Bounds on Li₂He⁶⁺ (line, R = 1.5 bohr) carried over from other molecules

Two electrons move in the continuum around fixed nuclei: Li(1), Li(2) and He lie on a line in that order, with spacing R, where R = 1.5. In atomic units Ĥ = h₁ + h₂ + 1/r₁₂, with h = −∇²/2 − 3/r_Li(1) − 3/r_Li(2) − 2/r_He. Energies omit the nuclear repulsion, 6/1.5 + 9/1.5 + 6/3 = 12. The point group is C∞v, of whose rotations about the z axis only multiples of 45° are used to sort the states. How well do certified results for other charges and sizes bound the energy E of its lowest singlet and triplet, with no new integral?

Bounds are rounded outwards (lower ones down, upper ones up), with L/κ and its weighted sum rounded down and the cost of missing charge up. Percentages come from the printed numbers.

Let another molecule have the certified lower bound L, and fit on some of these centres when enlarged κ times. Scaling gives κT − ΣZ/r + 1/r₁₂ ≥ L/κ with its charges Z, where T is the kinetic energy. From a library of solved molecules of comparable charge and size, a linear program picks some, with weights w that use no more repulsion than Ĥ has (Σw ≤ 1), and leave a share t = 1 − Σwκ ≥ 0 of T. If charges totalling z are missing once w is rounded down, they and tT are bounded like a hydrogenic atom, which costs z²/t for singlets and 5z²/(8t) for triplets. Then E is at least Σ wL/κ less that cost. Each row names a molecule, its charges and the centres that it is put on, and κ is the first two centres' distance here over that in the molecule (rounded up if irrational).

singlets of diatomics | L | κ | Z at Li(1) | Z at Li(2) | Z at He | L/κ | w
Li₂⁴⁺ (3, 3) on Li(1), Li(2) | −11.539 | 1.5/2 = 0.75 | 3 | 3 | 0 | −15.386 | 11/45
Li₂⁴⁺ (3, 3) on Li(2), He | −11.539 | 1.5/2 = 0.75 | 0 | 3 | 3 | −15.386 | 1/3
B₂⁸⁺ (5, 5) on Li(1), Li(2) | −32.327 | 1.5/1.25 = 1.2 | 5 | 5 | 0 | −26.940 | 1/15
B₂⁸⁺ (5, 5) on Li(1), He | −29.508 | 3/2 = 1.5 | 5 | 0 | 5 | −19.672 | 0.2
C₂¹⁰⁺ (6, 6) on Li(1), Li(2) | −44.857 | 1.5/1.25 = 1.2 | 6 | 6 | 0 | −37.381 | 7/45
weighted sum |  | 1 | 3 | 3 | 2 | −20.4350 | 1

No charge is missing, so E ≥ −20.4350.

singlets of up to three centres | L | κ | Z at Li(1) | Z at Li(2) | Z at He | L/κ | w
He₂H³⁺ (2, 2, 1) on Li(1), Li(2), He | −5.838 | 1.5/2.5 = 0.6 | 2 | 2 | 1 | −9.730 | 0.25
Li₃⁷⁺ (3, 3, 3) on Li(1), Li(2), He | −15.872 | 1.5/1.5 = 1 | 3 | 3 | 3 | −15.872 | 0.5
Be₂Li⁹⁺ (4, 4, 3) on Li(1), Li(2), He | −25.605 | 1.5/1.25 = 1.2 | 4 | 4 | 3 | −21.338 | 1/12
Be₂⁶⁺ (4, 4) on Li(1), Li(2) | −23.854 | 1.5/1 = 1.5 | 4 | 4 | 0 | −15.903 | 1/6
weighted sum |  | 1 | 3 | 3 | 2 | −14.7972 | 1

No charge is missing, so E ≥ −14.7972. From above, the library's best singlet trial function for this shape, that of Be₂Li⁹⁺ (4, 4, 3) on Li(1), Li(2), He, with κ = 1.2, has T ≤ 14.068, 1/r₁₂ ≤ 1.242 and Σ1/r ≥ 3.800 at Li(1), 5.434 at Li(2) and 1.325 at He, so E ≤ 14.068/1.2² + (1.242 − 3·3.800 − 3·5.434 − 2·1.325)/1.2 ≤ −14.488.

triplets of diatomics | L | κ | Z at Li(1) | Z at Li(2) | Z at He | L/κ | w
Li₂⁴⁺ (3, 3) on Li(2), He | −11.508 | 1.5/2 = 0.75 | 0 | 3 | 3 | −15.344 | 0.187
BeLi⁵⁺ (4, 3) on Li(2), Li(1) | −15.518 | 1.5/2 = 0.75 | 3 | 4 | 0 | −20.691 | 0.062
Be₂⁶⁺ (4, 4) on Li(1), He | −18.805 | 3/2.5 = 1.2 | 4 | 0 | 4 | −15.671 | 0.312
BBe⁷⁺ (5, 4) on Li(2), Li(1) | −25.865 | 1.5/1.5 = 1 | 4 | 5 | 0 | −25.865 | 0.39
BBe⁷⁺ (5, 4) on Li(2), He | −25.865 | 1.5/1.5 = 1 | 0 | 5 | 4 | −25.865 | 0.046
weighted sum |  | 0.99715 | 2.994 | 2.989 | 1.993 | −20.3187 | 0.997

With z = 0.006 + 0.011 + 0.007 and t = 0.00285, E ≥ −20.3187 − 0.1264 = −20.4451.

triplets of up to three centres | L | κ | Z at Li(1) | Z at Li(2) | Z at He | L/κ | w
He₂H³⁺ (2, 2, 1) on Li(1), Li(2), He | −5.796 | 1.5/2.5 = 0.6 | 2 | 2 | 1 | −9.660 | 0.25
Li₃⁷⁺ (3, 3, 3) on Li(1), Li(2), He | −15.531 | 1.5/1.5 = 1 | 3 | 3 | 3 | −15.531 | 0.5
Be₂Li⁹⁺ (4, 4, 3) on Li(1), Li(2), He | −25.213 | 1.5/1.25 = 1.2 | 4 | 4 | 3 | −21.011 | 1/12
Be₂⁶⁺ (4, 4) on Li(1), Li(2) | −22.842 | 1.5/1 = 1.5 | 4 | 4 | 0 | −15.228 | 1/6
weighted sum |  | 1 | 3 | 3 | 2 | −14.4695 | 1

No charge is missing, so E ≥ −14.4695. From above, the library's best triplet trial function for this shape, that of Be₂Li⁹⁺ (4, 4, 3) on Li(1), Li(2), He, with κ = 1.2, has T ≤ 16.152, 1/r₁₂ ≤ 0.811 and Σ1/r ≥ 4.791 at Li(1), 4.828 at Li(2) and 1.231 at He, so E ≤ 16.152/1.2² + (0.811 − 3·4.791 − 3·4.828 − 2·1.231)/1.2 ≤ −14.206.

Solving this system directly shows the losses. In brackets is each bound's distance from the direct upper bound, relative to the ionization energy (the ion's ground energy, from a separate trial function, less this level's upper bound: −7.923 + 14.609 = 6.686 for ¹Σ⁺, −7.923 + 14.316 = 6.393 for ³Σ⁺):

spin | direct enclosure | direct, without electron repulsion | carried lower bounds | carried upper bound
singlet | [−14.609888, −14.609666] | −15.854 (19%) | −20.4350 (87%), −14.7972 (2.8%) | −14.488 (1.8%)
triplet | [−14.3166467, −14.3165994] | −15.001 (11%) | −20.4451 (96%), −14.4695 (2.4%) | −14.206 (1.7%)

The carried bounds alone put the triplet at least 0.0185 above the singlet.